Hydrogen in a hard sphere with a square-planar field

In atomic units and without spin, H = ½p² − 1/r + 30(x⁴ − 6x²y² + y⁴) in the continuum ball r < 1, with ψ = 0 at its wall. Enclose E, the lowest level with L_z ≡ 0 mod 4, even parity in y and odd parity in z. Levels are counted within that sector.

Bounds are rounded outwards (lower ones and floors down, upper ones up). Gaps come from the printed numbers.

Split off U = 30(x⁴ − 6x²y² + y⁴), which is at least −30 in the ball. The rest separates, and local energies bound its first levels:
level | orbital (m) | at least | with U = −30
1 | 2p (0) | 8.22 | −21.78
2 | 4f (0) | 22.89 | −7.11
3 | 3p (0) | 27.47 | −2.53
4 | 6h (0) | 42.37 | 12.37
5 | 6h (4) | 42.37 | 12.37
6 | 5f (0) | 52.39 | 22.39
7 | 4p (0) | 56.75 | 26.75
8 | 8k (0) | 66.62 | 36.62

Try f = r(1 − r)Y(1, 0), where Y(ℓ, m) are normalized spherical harmonics with Condon–Shortley signs, taken real and going as cos mφ.
  (x⁴ − 6x²y² + y⁴)Y(1, 0) = r⁴[(8√1155/1155)Y(5, 4)], and ⟨r⁴⟩ = 7/33.
With ⟨½p²⟩ = 21/2 and ⟨1/r⟩ = 7/4, E ≤ 10.5 − 1.75 ≤ 8.75, and the variance is 35.77. Temple's bound E ≥ ⟨H⟩ − variance/(ρ − ⟨H⟩) needs a floor ρ under level 2 but above ⟨H⟩, and −7.11 is too low.

To raise it, replace U by sU − 30(1 − s), so that every level rises with s. A floor ρ for one level then stays valid at larger s. There, each negative root of (H − ρ)v = μ(H − ρ)²v in a basis gives a floor ρ + 1/μ for one of the levels below (Lehmann). With 100 polynomials, and each s chosen beforehand from their Ritz values:
s | floor used | new floors, from level 1 | seconds, given the matrices
0.3 | 36.62 for level 8 | −12.79, 1.85, 6.45, 20.73, 21.96, 31.40, 35.75 | 0.02
0.4 | 35.75 for level 7 | −9.79, 4.81, 9.44, 23.50, 25.15, 34.41 | 0.004
0.65 | 34.41 for level 6 | −2.31, 12.18, 16.88, 30.41, 33.08 | 0.004
0.7 | 33.08 for level 5 | −0.82, 13.64, 18.37, 31.79 | 0.003
1 | 31.79 for level 4 | 8.14, 22.38, 27.28 | 0.003
With ρ = 22.38 as the floor for level 2, the single function f gives about 8.750 − 35.77/13.63, so E ≥ 6.1. Four orthogonal functions, each normalized, do better:
function | row of H | row of H² | coefficient
r(1 − r)Y(1, 0) | 8.750, 3.292, 1.959, 0 | 112.336, 234.900, 132.206, 65.303 | 100
r(1 − r)(r − 5/8)Y(1, 0) | 3.292, 30.450, 2.276, 1.149 | 234.900, 1470.799, 252.603, 283.968 | −18
r⁵(1 − r)Y(5, 4) | 1.959, 2.276, 51.250, 24.924 | 132.206, 252.603, 4418.782, 8205.496 | −4
r⁵(1 − r)(r − 13/16)Y(5, 4) | 0, 1.149, 24.924, 113.878 | 65.303, 283.968, 8205.496, 28558.193 | 1
That mixture has ⟨H⟩ ≈ 84968.266/10341 ≈ 8.217, ⟨H²⟩ ≈ 721321.397/10341 ≈ 69.754 and variance 2.23, so 8.05 ≤ E ≤ 8.22.

Lehmann's lower bound is Temple's for the best mixture. Here it and Ritz's upper bound use polynomials in r, x, y and z that vanish at the wall, and Δ ≈ 14.2 is the distance to level 2.
degree | functions | Lehmann from 22.38 | Ritz | gap/Δ | seconds, given the matrices
2 | 1 | 6.1 | 8.8 | 0.19 | 0.002
3 | 2 | 7.96 | 8.27 | 0.022 | 0.003
4 | 4 | 8.02 | 8.23 | 0.015 | 0.002
5 | 6 | 8.125 | 8.224 | 0.0070 | 0.003
6 | 10 | 8.128 | 8.163 | 0.0025 | 0.003
8 | 20 | 8.1466 | 8.1487 | 1.5e-4 | 0.003
10 | 35 | 8.14809 | 8.14832 | 1.6e-5 | 0.003
12 | 56 | 8.148197 | 8.148209 | 8.5e-7 | 0.004
The first floor, −7.11, is below E itself.

The best function has ⟨x⁴ − 6x²y² + y⁴⟩ ≈ −0.00518 (f has 0), and its largest weights are 0.99765 on Y(1, 0), 0.00223 on Y(5, 4), 1.0e-4 on Y(3, 0), 1.0e-5 on Y(5, 0) and 4.6e-6 on Y(9, 8) (uncertified).

Scaling the applied field:
factor | steps in s | level 2's floor before | after | lower | upper
0.1 | 1 | 19.89 | 22.89 | 8.2224 | 8.2225
0.3 | 1 | 13.89 | 22.85 | 8.2166 | 8.2167
0.7 | 2 | 1.89 | 22.64 | 8.1871 | 8.1872
1 | 5 | −7.11 | 22.38 | 8.1481 | 8.1483
1.3 | 6 | −16.11 | 22.00 | 8.0931 | 8.0932